Bottom of the lowest band, from local energies, in a hexagonal lattice with space group P6cc

A particle in the infinite continuum has H = −∇² + V, where

V = −0.4 C₁ + 0.1 C₂
C₁ = sin 2z
C₂ = [cos(3x − 2y) − cos(3x − y) − cos(2x − 3y) + cos(2x + y) + cos(x − 3y) − cos(x + 2y)] sin z

The coordinates are the phases bᵢ·r of the cell's reciprocal basis, so ∇² = ∂x² + ∂x∂y + ∂y² + 0.5∂z², with energies in units of ħ²b₁²/2m. Reciprocal vectors G = (h, j, l) have integer entries, and |G|² = h² + hj + j² + 0.5l². Bound the least energy E₀, which is measured from V's mean.

Bounds are rounded outwards (lower ones down, upper ones up). Percentages come from the printed numbers.

Term by term V ≥ −(0.4×1 + 0.1×6) = −1, and subdividing the cell proves V ≥ v = −0.694. To improve on E₀ ≥ −0.694, write H = (∇ + ∇S)†·(∇ + ∇S) + ε, with S real and periodic. Here ε = V + ∇²S − |∇S|² is the local energy of exp(−S). The first term is nonnegative and annihilates exp(−S), so min ε ≤ E₀ ≤ max ε (Barta).

Build S from C₁ and C₂. Each symmetrized wave C below has −∇²C = tC, so its coefficient in ∇Cᵢ·∇Cⱼ is that in CᵢCⱼ times (tᵢ + tⱼ − t)/2.

wave | t | size at most
C₁ | 2 | 1
C₂ | 7.5 | 6
C₃ = cos x + cos y + cos(x − y) | 1 | 3
C₄ = cos 2z | 2 | 1
C₅ = cos(2x − y) + cos(x − 2y) + cos(x + y) | 3 | 3
C₆ = [cos x + cos y + cos(x − y)] cos 2z | 3 | 3
C₇ = [cos(2x − y) + cos(x − 2y) + cos(x + y)] cos 2z | 5 | 3
C₈ = cos(3x − 2y) + cos(3x − y) + cos(2x − 3y) + cos(2x + y) + cos(x − 3y) + cos(x + 2y) | 7 | 6
C₉ = [cos(3x − 2y) − cos(3x − y) − cos(2x − 3y) + cos(2x + y) + cos(x − 3y) − cos(x + 2y)] cos z | 7.5 | 6
C₁₀ = cos 4z | 8 | 1
C₁₁ = [cos(3x − 2y) + cos(3x − y) + cos(2x − 3y) + cos(2x + y) + cos(x − 3y) + cos(x + 2y)] cos 2z | 9 | 6
C₁₂ = [cos(3x − 2y) − cos(3x − y) − cos(2x − 3y) + cos(2x + y) + cos(x − 3y) − cos(x + 2y)] cos 3z | 11.5 | 6
C₁₃ = cos(4x − 2y) + cos(2x − 4y) + cos(2x + 2y) | 12 | 3
C₁₄ = [cos(4x − 2y) + cos(2x − 4y) + cos(2x + 2y)] cos 2z | 14 | 3
C₁₅ = cos 4x + cos 4y + cos(4x − 4y) | 16 | 3
C₁₆ = [cos 4x + cos 4y + cos(4x − 4y)] cos 2z | 18 | 3
C₁₇ = cos(5x − 4y) + cos(5x − y) + cos(4x − 5y) + cos(4x + y) + cos(x − 5y) + cos(x + 4y) | 21 | 6
C₁₈ = [cos(5x − 4y) + cos(5x − y) + cos(4x − 5y) + cos(4x + y) + cos(x − 5y) + cos(x + 4y)] cos 2z | 23 | 6
C₁₉ = cos 5x + cos 5y + cos(5x − 5y) | 25 | 3
C₂₀ = cos(6x − 3y) + cos(3x − 6y) + cos(3x + 3y) | 27 | 3
C₂₁ = [cos 5x + cos 5y + cos(5x − 5y)] cos 2z | 27 | 3
C₂₂ = cos(6x − 4y) + cos(6x − 2y) + cos(4x − 6y) + cos(4x + 2y) + cos(2x − 6y) + cos(2x + 4y) | 28 | 6
C₂₃ = [cos(6x − 3y) + cos(3x − 6y) + cos(3x + 3y)] cos 2z | 29 | 3
C₂₄ = [cos(6x − 4y) + cos(6x − 2y) + cos(4x − 6y) + cos(4x + 2y) + cos(2x − 6y) + cos(2x + 4y)] cos 2z | 30 | 6

C₁² = 1/2 − (1/2) C₁₀, so |∇C₁|² = 1 + C₁₀
C₁C₂ = (1/2) C₉ − (1/2) C₁₂, so ∇C₁·∇C₂ = (1/2) C₉ + (1/2) C₁₂
C₂² = 3/2 − (1/2) C₃ − (3/2) C₄ − (1/2) C₅ + (1/2) C₆ + (1/2) C₇ + (1/2) C₈ − (1/2) C₁₁ − (1/2) C₁₃ + (1/2) C₁₄ − (1/2) C₁₅ + (1/2) C₁₆ + (1/2) C₁₇ − (1/2) C₁₈ − (1/2) C₁₉ − (1/2) C₂₀ + (1/2) C₂₁ + (1/4) C₂₂ + (1/2) C₂₃ − (1/4) C₂₄, so |∇C₂|² = 45/4 − (7/2) C₃ − (39/4) C₄ − 3 C₅ + 3 C₆ + (5/2) C₇ + 2 C₈ − (3/2) C₁₁ − (3/4) C₁₃ + (1/4) C₁₄ + (1/4) C₁₅ − (3/4) C₁₆ − (3/2) C₁₇ + 2 C₁₈ + (5/2) C₁₉ + 3 C₂₀ − 3 C₂₁ − (13/8) C₂₂ − (7/2) C₂₃ + (15/8) C₂₄

For S = s₁C₁ + s₂C₂, ε has mean −s₁² − 11.25 s₂², and its terms include C₁ times −0.4 − 2 s₁ and C₂ times 0.1 − 7.5 s₂.

The coefficients −0.2 and 1/75 would make ∇²S cancel V. Tuned for a term-by-term estimate, S = −0.2 C₁ + 0.013 C₂ gives
ε = −0.04190125 + 0.0025 C₂ + 0.0005915 C₃ + 0.00164775 C₄ + 0.000507 C₅ − 0.000507 C₆ − 0.0004225 C₇ − 0.000338 C₈ + 0.0026 C₉ − 0.04 C₁₀ + 0.0002535 C₁₁ + 0.0026 C₁₂ + 0.00012675 C₁₃ − 0.00004225 C₁₄ − 0.00004225 C₁₅ + 0.00012675 C₁₆ + 0.0002535 C₁₇ − 0.000338 C₁₈ − 0.0004225 C₁₉ − 0.000507 C₂₀ + 0.000507 C₂₁ + 0.000274625 C₂₂ + 0.0005915 C₂₃ − 0.000316875 C₂₄.
The waves add up to at most 0.11168 in size, so E₀ ≥ −0.1536.

Tuned for the true minimum, S = −0.18 C₁ + 0.013 C₂ gives
ε = −0.03430125 − 0.04 C₁ + 0.0025 C₂ + 0.0005915 C₃ + 0.00164775 C₄ + 0.000507 C₅ − 0.000507 C₆ − 0.0004225 C₇ − 0.000338 C₈ + 0.00234 C₉ − 0.0324 C₁₀ + 0.0002535 C₁₁ + 0.00234 C₁₂ + 0.00012675 C₁₃ − 0.00004225 C₁₄ − 0.00004225 C₁₅ + 0.00012675 C₁₆ + 0.0002535 C₁₇ − 0.000338 C₁₈ − 0.0004225 C₁₉ − 0.000507 C₂₀ + 0.000507 C₂₁ + 0.000274625 C₂₂ + 0.0005915 C₂₃ − 0.000316875 C₂₄.
Subdivision proves −0.0908 ≤ ε ≤ 0.047 everywhere.

Since min ε is concave in S, it can be maximized numerically, and then proved by subdivision. The listed waves join S in order of their terms' sizes in the last ε above. The shortfall is measured from the upper end of −0.04133 ≤ E₀ ≤ −0.04132, which Ritz's method and a Schur complement give in 418 fully symmetric functions (the ground state is positive, so it has that symmetry).

waves in S | rounded coefficients of C₁, C₂ | E₀ ≥ | relative shortfall | time
C₁ and C₂ | −0.17, 0.014 | −0.0881 | 113% | 0.2 s
+ C₉, C₁₀ | −0.20, 0.013 | −0.0541 | 31% | 0.5 s
+ C₈, C₁₂, C₁₈ | −0.20, 0.013 | −0.0511 | 24% | 1.2 s
+ C₃, C₄, C₂₂, C₂₃, C₂₄ | −0.20, 0.013 | −0.0484 | 17% | 2.7 s
+ C₅, C₆, C₇, C₁₁, C₁₃, C₁₄, C₁₅, C₁₆, C₁₇, C₁₉, C₂₀, C₂₁ | −0.20, 0.013 | −0.0450 | 8.9% | 1.2 s

Add one wave to C₁ and C₂ and optimize again, for six of the 22 others. C₈ with a rounded coefficient of −0.00055 gives E₀ ≥ −0.0850 (removing 6.6% of the shortfall), C₉ with 0.00023 gives −0.0835 (9.8%), C₁₀ with −0.0052 gives −0.0573 (66%), C₁₂ with 0.00016 gives −0.0835 (9.8%) and C₁₈ with −7.9×10⁻⁵ gives −0.0857 (5.1%). C₂₄ removes little or nothing.

Second-order perturbation theory gives −0.4²×(1/2)/2 − 0.1²×(3/2)/7.5 ≈ −0.04200, which is provably too low, by about 1.6% of |E₀|.